Classical spins with Dzyaloshinskii–Moriya and off-diagonal terms on the diamond lattice, with J₁, D₁ and Γ₂

The infinite diamond lattice has sites (0,0,0), (1,1,1), repeated with periods (2,2,0), (2,0,2) and (0,2,2), with metric R² = x² + y² + z². Each site has a classical unit vector S in three dimensions, and each pair of class 1 has the energy J₁ S·S′ + D₁ n·(S×S′) and each pair of class 2 has the energy −Γ₂ n_αn_β(S_αS′_β + S_βS′_α). For the separation (x, y, z) from S to S′, n is the shortest integer vector along it, and α, β are the axes on which n is not zero.

class | R² | example | pairs per site
1 | 3 | (0,0,0) to (1,1,1) | 2
2 | 8 | (0,0,0) to (2,2,0) | 6

Bound the ground-state energy per site, E₀, for (J₁, D₁, Γ₂) = (6, −5, −2), (5, −5, −2), (−1, −1, −1) and (2, 3, −2).

Decimal bounds are rounded outwards (lower ones down, upper ones up). Gaps come from the printed bounds.

The Luttinger–Tisza method relaxes |S| = 1 on every site to ⟨|S|²⟩ = 1 on average. The energy is then a quadratic form in Fourier modes, so E₀ ≥ min λ(k), where λ is the lowest eigenvalue of Λ = ½ Σ M e^(ik·r), summed over the separations r from one sublattice to another, with M the matrix of a bond S·MS′. Here k·r = ux + vy + wz, and the sublattices are those of (0,0,0) and (1,1,1). The nonzero upper entries are
Λ(1x,1y) = Λ(2x,2y) = 2Γ₂ sin 2u sin 2v
Λ(1x,1z) = Λ(2x,2z) = 2Γ₂ sin 2u sin 2w
Λ(1x,2x) = Λ(1y,2y) = Λ(1z,2z) = 2J₁(cos u cos v cos w − i sin u sin v sin w)
Λ(1x,2y) = 2D₁(i cos u cos v sin w − sin u sin v cos w)
Λ(1x,2z) = −2D₁(i cos u sin v cos w − sin u cos v sin w)
Λ(1y,1z) = Λ(2y,2z) = 2Γ₂ sin 2v sin 2w
Λ(1y,2x) = −2D₁(i cos u cos v sin w − sin u sin v cos w)
Λ(1y,2z) = −2D₁(cos u sin v sin w − i sin u cos v cos w)
Λ(1z,2x) = 2D₁(i cos u sin v cos w − sin u cos v sin w)
Λ(1z,2y) = 2D₁(cos u sin v sin w − i sin u cos v cos w)

Symmetric points of the zone, with some exact eigenvalues, are:
k₁ = (0°, 0°, 0°): −2J₁ (×3), 2J₁ (×3)
k₂ = (90°, 0°, 0°): −2D₁ (×2), 0 (×2), 2D₁ (×2)
k₃ = (90°, 45°, 0°): −2D₁ (×2), 0 (×2), 2D₁ (×2)
k₄ = (45°, 45°, 45°): 4Γ₂ − J₁, J₁ + 4Γ₂, and four more

For (6, −5, −2), the largest singular value of M is √111 in class 1 and 2 in class 2, so term by term E₀ ≥ −2·√111 − 6·2 ≥ −33.08.
In floating point, λ = −12, −10, −10, −14 at the symmetric points. The least found is −15.6205, at k = (39.8°, 0°, 0°). A grid of N steps along each reciprocal period misses at most B(2π/N)²/8, where B sums bounds on Λ's second derivatives in those phases. With B = 30, the grids N = 8, 64, 8192 (refined only where needed, in interval arithmetic) have the least λ = −15.5563, −15.6201, −15.6205, and so prove E₀ ≥ −17.9, −15.657, −15.6206, in 3 s.
Coplanar spins, optimized in the 8-site cell with periods (2,2,0), (2,−2,0), (0,0,8) (directions not listed), have energies per site, coupling by coupling, of (−8.48528, −7.07107, 0) and E ≤ −15.5563. Coplanar spins at azimuth k·r + φ on the site at r (one φ for each sublattice), with k = (0°, 0°, −39.8°), φ = (0°, 180°), all at polar angle 90° (as whenever none is given), turning right-handedly about (0,0,1) and averaged over a common phase, have energies (−9.219402, −6.401097, 0) and E ≤ −15.6204. So −15.6206 ≤ E₀ ≤ −15.6204. Relative to the size of the upper bound, the gaps were 112% (terms) and 0.0013% (Luttinger–Tisza, all from the grid and rounding).

For (5, −5, −2), the largest singular value of M is 10 in class 1 and 2 in class 2, so term by term E₀ ≥ −2·10 − 6·2 = −32.
Here λ = −10, −10, −10, −13 at the symmetric points. The least found is −14.1421, at k = (45°, 0°, 0°). With B = 231/8, the grids N = 8, 64, 8192 each have the least λ = −14.1421, and so prove E₀ ≥ −16.4, −14.177, −14.1422, in 3 s.
Coplanar spins with k = (0°, 0°, −45°), φ = (0°, 180°), turning right-handedly about (0,0,1) and averaged over a common phase, have energies (−7.07107, −7.07107, 0) and E ≤ −14.1421. So −14.1422 ≤ E₀ ≤ −14.1421. The gaps were 126% (terms) and 0.00071% (Luttinger–Tisza, all from the grid and rounding).

For (−1, −1, −1), the largest singular value of M is 2 in class 1 and 1 in class 2, so term by term E₀ ≥ −2·2 − 6·1 = −10.
Here λ = −2, −2, −2, −5 at the symmetric points. The least found is −5, at k₄. With B = 75/8, the grids N = 8, 64, 8192 each have the least λ = −5, and so prove E₀ ≥ −5.73, −5.012, −5.0001, in 1 s.
Collinear spins with periods (2,0,2), (0,2,2), (2,2,−4), pointing along [−1,−1,1] at (0,0,0), (1,1,1); [1,1,−1] at (4,0,0), (5,1,1), have energies (−1, 0, −4) and E = −5. So −5.0001 ≤ E₀ ≤ −5. The gaps were 100% (terms) and 0.0020% (Luttinger–Tisza, all from the grid and rounding).

For (2, 3, −2), the largest singular value of M is √31 in class 1 and 2 in class 2, so term by term E₀ ≥ −2·√31 − 6·2 ≥ −23.14.
Here λ = −4, −6, −6, −10 at the symmetric points. The least found is −10, at k₄. With B = 21, the grids N = 8, 64, 8192 each have the least λ = −10, and so prove E₀ ≥ −11.7, −10.026, −10.0001, in 1 s.
Collinear spins with periods (2,0,2), (0,2,2), (2,2,−4), pointing along [−1,−1,1] at (0,0,0), (5,1,1); [1,1,−1] at (1,1,1), (4,0,0), have energies (−2, 0, −8) and E = −10. So −10.0001 ≤ E₀ ≤ −10. The gaps were 131% (terms) and 0.0010% (Luttinger–Tisza, all from the grid and rounding).